A trapped particle with a non-parabolic dispersion

(a) A particle on the line has the energy K + x², with ħ = 1 and K = 4p² + 1/(1 + p²) + 6/(1 + p²)², where p is its momentum. Enclose its lowest level, written E₀.
(b) As in (a), with K = 9p² + 1/(1 + p²) + 6/(1 + p²)².

Bounds are rounded outwards (lower ones down, upper ones up). Gaps and percentages come from the rounded numbers as printed.

(a) In momentum space the trap acts as the kinetic energy and K as the potential. Renaming p as x gives H = −d²/dx² + V. Here V = 4x² + 1/(1 + x²) + 6/(1 + x²)². The ground state has no node, so work among even states. Put y = 1/(1 + x²) ∈ (0, 1], so that y′ = −2xy², x² = 1/y − 1 and V = 4/y − 4 + y + 6y².

For real W(x), integrating ‖ψ′ + Wψ‖² by parts gives H = A†A + U, with A = d/dx + W and U = V + W′ − W². As A†A ≥ 0, E₀ ≥ inf U, and a number lies under U if the difference can be written with no negative term.

With W = ax, U = (4 − a²)/y + a² + a − 4 + y + 6y², and inf U is largest near a = 0.831. For W = x,
  W′ = 1 and W² = 1/y − 1
  U = 3/y − 2 + y + 6y²
  y(U − 23/4) = 3 − 31y/4 + y² + 6y³ = 6y(y − 5/8)² + (17/2)(y − 19/32)² + 7/2048 ≥ 0
so E₀ ≥ 23/4 = 5.75.

With W = x(a + by²), U = (4 − a²)/y + a² + a − 4 + (1 − 2ab)y + (2ab − 3b + 6)y² + (4b − b²)y³ + b²y⁴, and inf U is largest near a = 1.52 and b = −1.74. For W = x(39/25 − 9y²/5),
  W′ = 39/25 + 27y²/5 − 36y³/5 and W² = 1521/(625y) − 1521/625 − 702y/125 + 702y²/125 + 81y³/25 − 81y⁴/25
  U = 979/(625y) − 4/625 + 827y/125 + 723y²/125 − 261y³/25 + 81y⁴/25
  y(U − 169/25) = 979/625 − 4229y/625 + 827y²/125 + 723y³/125 − 261y⁴/25 + 81y⁵/25 = (1 − y)[(y − 1/2)²[y(99/25 − 81y/25) + 3093/500] + (199/10000 − y/250)] ≥ 0
so E₀ ≥ 169/25 = 6.76.

Upper bound. The mean energy of any trial state is at least E₀. The state ψ = y^a has ⟨yⁿ⁺¹⟩/⟨yⁿ⟩ = (4a + 2n − 1)/(2(2a + n)), and kinetic energy a(4a − 1)/(2(2a + 1)). So ⟨H⟩ = a(4a − 1)/(2(2a + 1)) + 8(2a − 1)/(4a − 3) − 4 + (4a − 1)/(4a) + 3(4a + 1)(4a − 1)/(4a(2a + 1)), which has a minimum near a = 1.47, and a = 3/2 gives E₀ ≤ 15/16 + 16/3 − 4 + 5/6 + 35/8 = 359/48 < 7.48.

A more flexible state does better. Take ψ = (1 − 2y/3)φ with φ = y², so that ψ′/φ = x(4y² − 4y). Averaging over the normalized φ², ⟨yⁿ⁺¹⟩/⟨yⁿ⟩ = (2n + 7)/(2(n + 4)), so ⟨1/y⟩ = 6/5, ⟨y⟩ = 7/8, ⟨y²⟩ = 63/80, ⟨y³⟩ = 231/320 and ⟨y⁴⟩ = 429/640. Then
  norm = ⟨1 − 4y/3 + 4y²/9⟩ = 1 − 7/6 + 7/20 = 11/60
  kinetic = ⟨16y − 48y² + 48y³ − 16y⁴⟩ = 14 − 189/5 + 693/20 − 429/40 = 1/8
  potential = ⟨4/y − 28/3 + 73y/9 + 26y²/9 − 68y³/9 + 8y⁴/3⟩ = 24/5 − 28/3 + 511/72 + 91/40 − 1309/240 + 143/80 = 211/180
and E₀ ≤ (1/8 + 211/180)/(11/60) = 467/66 < 7.08.

So 6.76 ≤ E₀ ≤ 7.08, a gap of 21% of the zero-point energy (1.55). Numerically (uncertified) E₀ ≈ 6.879. On the same scale the lower bounds 5.75 and 6.76 miss it by 73% and 7.7%, and the upper bounds 7.48 and 7.08 by 39% and 13%.

(b) Here V = 9x² + 1/(1 + x²) + 6/(1 + x²)². Put y = 1/(1 + x²) ∈ (0, 1], so that y′ = −2xy², x² = 1/y − 1 and V = 9/y − 9 + y + 6y².

With W = ax, U = (9 − a²)/y + a² + a − 9 + y + 6y², and inf U is largest near a = 1.70. For W = 2x,
  W′ = 2 and W² = 4/y − 4
  U = 5/y − 3 + y + 6y²
  y(U − 31/4) = 5 − 43y/4 + y² + 6y³ = 6y(y − 3/4)² + 10(y − 113/160)² + 31/2560 ≥ 0
so E₀ ≥ 31/4 = 7.75.

With W = x(a + by²), U = (9 − a²)/y + a² + a − 9 + (1 − 2ab)y + (2ab − 3b + 6)y² + (4b − b²)y³ + b²y⁴, and inf U is largest near a = 2.57 and b = −1.14. For W = x(77/30 − 17y²/15),
  W′ = 77/30 + 17y²/5 − 68y³/15 and W² = 5929/(900y) − 5929/900 − 1309y/225 + 1309y²/225 + 289y³/225 − 289y⁴/225
  U = 2171/(900y) + 139/900 + 1534y/225 + 806y²/225 − 1309y³/225 + 289y⁴/225
  y(U − 843/100) = 2171/900 − 1862y/225 + 1534y²/225 + 806y³/225 − 1309y⁴/225 + 289y⁵/225 = (1 − y)[(y − 2/3)²[y(1904/675 − 289y/225) + 946606/184275] + (26912/184275)(y − 323/348)²] + 1/300 ≥ 0
so E₀ ≥ 843/100 = 8.43.

Upper bound. The state ψ = y^a has ⟨yⁿ⁺¹⟩/⟨yⁿ⟩ = (4a + 2n − 1)/(2(2a + n)), and kinetic energy a(4a − 1)/(2(2a + 1)). So ⟨H⟩ = a(4a − 1)/(2(2a + 1)) + 18(2a − 1)/(4a − 3) − 9 + (4a − 1)/(4a) + 3(4a + 1)(4a − 1)/(4a(2a + 1)), which has a minimum near a = 1.94, and a = 2 gives E₀ ≤ 7/5 + 54/5 − 9 + 7/8 + 189/40 = 44/5 = 8.8.

A more flexible state does better. Take ψ = (1 − 3y/4)φ with φ = y^(11/4), so that ψ′/φ = x(45y²/8 − 11y/2). Averaging over the normalized φ², ⟨yⁿ⁺¹⟩/⟨yⁿ⟩ = 2(n + 5)/(2n + 11), so ⟨1/y⟩ = 9/8, ⟨y⟩ = 10/11, ⟨y²⟩ = 120/143, ⟨y³⟩ = 112/143 and ⟨y⁴⟩ = 1792/2431. Then
  norm = ⟨1 − 3y/2 + 9y²/16⟩ = 1 − 15/11 + 135/286 = 31/286
  kinetic = ⟨121y/4 − 737y²/8 + 5985y³/64 − 2025y⁴/64⟩ = 55/2 − 1005/13 + 41895/572 − 56700/2431 = 1085/9724
  potential = ⟨9/y − 45/2 + 313y/16 − 9y²/16 − 135y³/16 + 27y⁴/8⟩ = 81/8 − 45/2 + 1565/88 − 135/286 − 945/143 + 6048/2431 = 1985/2431
and E₀ ≤ (1085/9724 + 1985/2431)/(31/286) = 9025/1054 < 8.563.

So 8.430 ≤ E₀ ≤ 8.563, a gap of 7.7% of the zero-point energy (1.73). Numerically (uncertified) E₀ ≈ 8.4798. On the same scale the lower bounds 7.750 and 8.430 miss it by 42% and 2.9%, and the upper bounds 8.800 and 8.563 by 19% and 4.8%.